Contact forces on a line: energy bounds for AAAAABB with masses 2 : 1

Particles on a continuous line, at zero total momentum, have H = Σpᵢ²/2mᵢ − Σgᵢⱼ δ(xᵢ − xⱼ), with ħ = 1, masses m_A = 2 and m_B = 1, and couplings g_AA = 2, g_AB = 1 and g_BB = 1. Like particles are bosons. Bound the bottom E of the spectrum of AAAAABB, and test its stability.

Bounds given as decimals are rounded outwards (lower ones down, upper ones up), and decimal values of ε down. Percentages come from the printed numbers.

Pairs. If the kinetic energy is shared out as Σaᵢⱼpᵢⱼ², with pᵢⱼ conjugate to xᵢ − xⱼ, each attractive pair contributes at least −g²/4a. With μ the reduced mass, the naive a = 1/(12μ) drops the pairs' overall motion, and Hall and Post's a = (mᵢ + mⱼ)/(2μΣm) does not. Their optimized version also mixes spectators' momenta into each pᵢⱼ (particles are numbered alphabetically). Percentages are gaps to the best upper bound, relative to its size.
The attractive pairs AA, AB and BB get a = (1/12, 1/8, 1/6) and E ≥ 10 × (−12) + 10 × (−2) − 3/2 = −283/2 (153%), or a = (1/6, 3/16, 1/6) and E ≥ 10 × (−6) + 10 × (−4/3) − 3/2 = −449/6 (34%). With p₁₂ = (p₁ − p₂)/2, p₁₆ = (p₁ − p₆)/2 + (2/7)(p₂ + p₃ + p₄ + p₅) + (1/4)p₇ and p₆₇ = (p₆ − p₇)/2, the shares can be a = (0.18928, 0.14582, 0.17973), rounded down, and E ≥ −71.37 (28%).

Orderings. Cut space into the orderings of the particles, and split each contact's g into shares y and y′ for the two orderings that meet there. In one ordering, give the particles numbers u that step up by y from left to right. Completing the squares |∂ᵢΨ + 2mᵢuᵢΨ|², with Σmu shifted to 0, absorbs those shares and leaves the energy ε = −2[Σmu² − (Σmu)²/Σm], so E ≥ min ε. One choice is y = g/2. Another is Barta's, 2mᵢuᵢ = −∂ᵢ ln ψ for ψ = exp(−Σκᵢⱼ|xᵢ − xⱼ|) with κ = μg, and then ε is ψ's local energy. Mirror images are counted together.
Here κ = 2 (AA), 2/3 (AB) and 1/2 (BB).
ordering | ε for y = g/2 | 2mu from ψ | its ε
AAAAABB | −1571/24 | −28/3, −16/3, −4/3, 8/3, 20/3, 17/6, 23/6 | −643/12
AAAABAB | −163/3 | −28/3, −16/3, −4/3, 8/3, 3/2, 8, 23/6 | −667/12
AAAABBA | −465/8 | −28/3, −16/3, −4/3, 8/3, 3/2, 5/2, 28/3 | −2057/36
AAABAAB | −103/2 | −28/3, −16/3, −4/3, 1/6, 4, 8, 23/6 | −2041/36
AAABABA | −133/3 | −28/3, −16/3, −4/3, 1/6, 4, 5/2, 28/3 | −233/4
AAABBAA | −1307/24 | −28/3, −16/3, −4/3, 1/6, 7/6, 16/3, 28/3 | −707/12
AABAAAB | −157/3 | −28/3, −16/3, −7/6, 0, 4, 8, 23/6 | −683/12
AABAABA | −269/6 | −28/3, −16/3, −7/6, 0, 4, 5/2, 28/3 | −2105/36
AABABAA | −41 | −28/3, −16/3, −7/6, 0, 7/6, 16/3, 28/3 | −2129/36
ABAAAAB | −341/6 | −28/3, −5/2, −4, 0, 4, 8, 23/6 | −225/4
ABAAABA | −49 | −28/3, −5/2, −4, 0, 4, 5/2, 28/3 | −2081/36
BAAAAAB | −65 | −23/6, −8, −4, 0, 4, 8, 23/6 | −1969/36
Halving is limited by AAAAABB, where u = (0, 1, 2, 3, 4, 9/2, 5) and E ≥ −2[421/4 − (59/2)²/12] = −1571/24 (17%). Barta's choice is limited by AABABAA, and gives E ≥ −2129/36 (5.8%).

Best shares. Maximizing min ε, with y + y′ ≥ g at each contact, is a convex problem, whose solution is rounded here. The last column compares its multipliers with the orderings' probabilities in the best one-term trial state shown below, each rounded so that they add up to 1.
ordering | y | ε | probability
AAAAABB | 1, 1, 1, 1, −0.081, 0.5 | −55.94 | 0.188 / 0.208
AAAABAB | 1, 1, 1, 0.196, 1.081, 0.086 | −55.95 | 0.115 / 0.117
AAAABBA | 1, 1, 1, 0.154, 0.5, 0.914 | −55.93 | 0.052 / 0.048
AAABAAB | 1, 1, 0.468, 0.804, 1, 0.062 | −55.94 | 0.100 / 0.099
AAABABA | 1, 1, 0.43, 0.846, 0.341, 0.938 | −55.94 | 0.045 / 0.040
AAABBAA | 1, 1, 0.405, 0.5, 0.659, 1 | −55.93 | 0.037 / 0.033
AABAAAB | 1, 0.738, 0.532, 1, 1, 0.044 | −55.96 | 0.102 / 0.100
AABAABA | 1, 0.703, 0.57, 1, 0.318, 0.956 | −55.95 | 0.045 / 0.041
AABABAA | 1, 0.682, 0.595, 0.595, 0.682, 1 | −55.94 | 0.018 / 0.016
ABAAAAB | 1.004, 0.262, 1, 1, 1, 0.027 | −55.94 | 0.126 / 0.123
ABAAABA | 0.973, 0.297, 1, 1, 0.297, 0.973 | −55.96 | 0.028 / 0.025
BAAAAAB | −0.004, 1, 1, 1, 1, −0.004 | −55.94 | 0.144 / 0.150
So E ≥ −55.96, and with six decimals in y, E ≥ −55.938 (0.036%, 0.1 s).

Upper bounds. The state exp(−Σ c × gap between neighbours) is continuous if each rate c depends only on the two groups that the gap separates, and an ordering then has weight Π1/c, as does its mirror image.
Barta's ψ has c = 28/3 (A|AAAABB), 23/6 (B|AAAAAB), 44/3 (AA|AAABB), 71/6 (AB|AAAAB), 20/3 (BB|AAAAA), 16 (AAA|AABB), 95/6 (AAB|AAAB) and 40/3 (ABB|AAAA), and the weighted mean of its ε gives E ≤ −55.88. A sum of six such terms gives −55.918 (0.5 s).

Result. The same method bounds the fragments, whose energies are the break-up thresholds. For the whole cluster, −55.938 ≤ E ≤ −55.918. The thresholds obey E(AAAAAB) ≥ −47.029, E(AAAAA) + E(BB) ≥ −40.250, E(AAAABB) ≥ −30.648 and E(AAAAB) + E(AB) ≥ −24.885, and the rest are no lower than the last, so AAAAABB is stable by at least 8.8.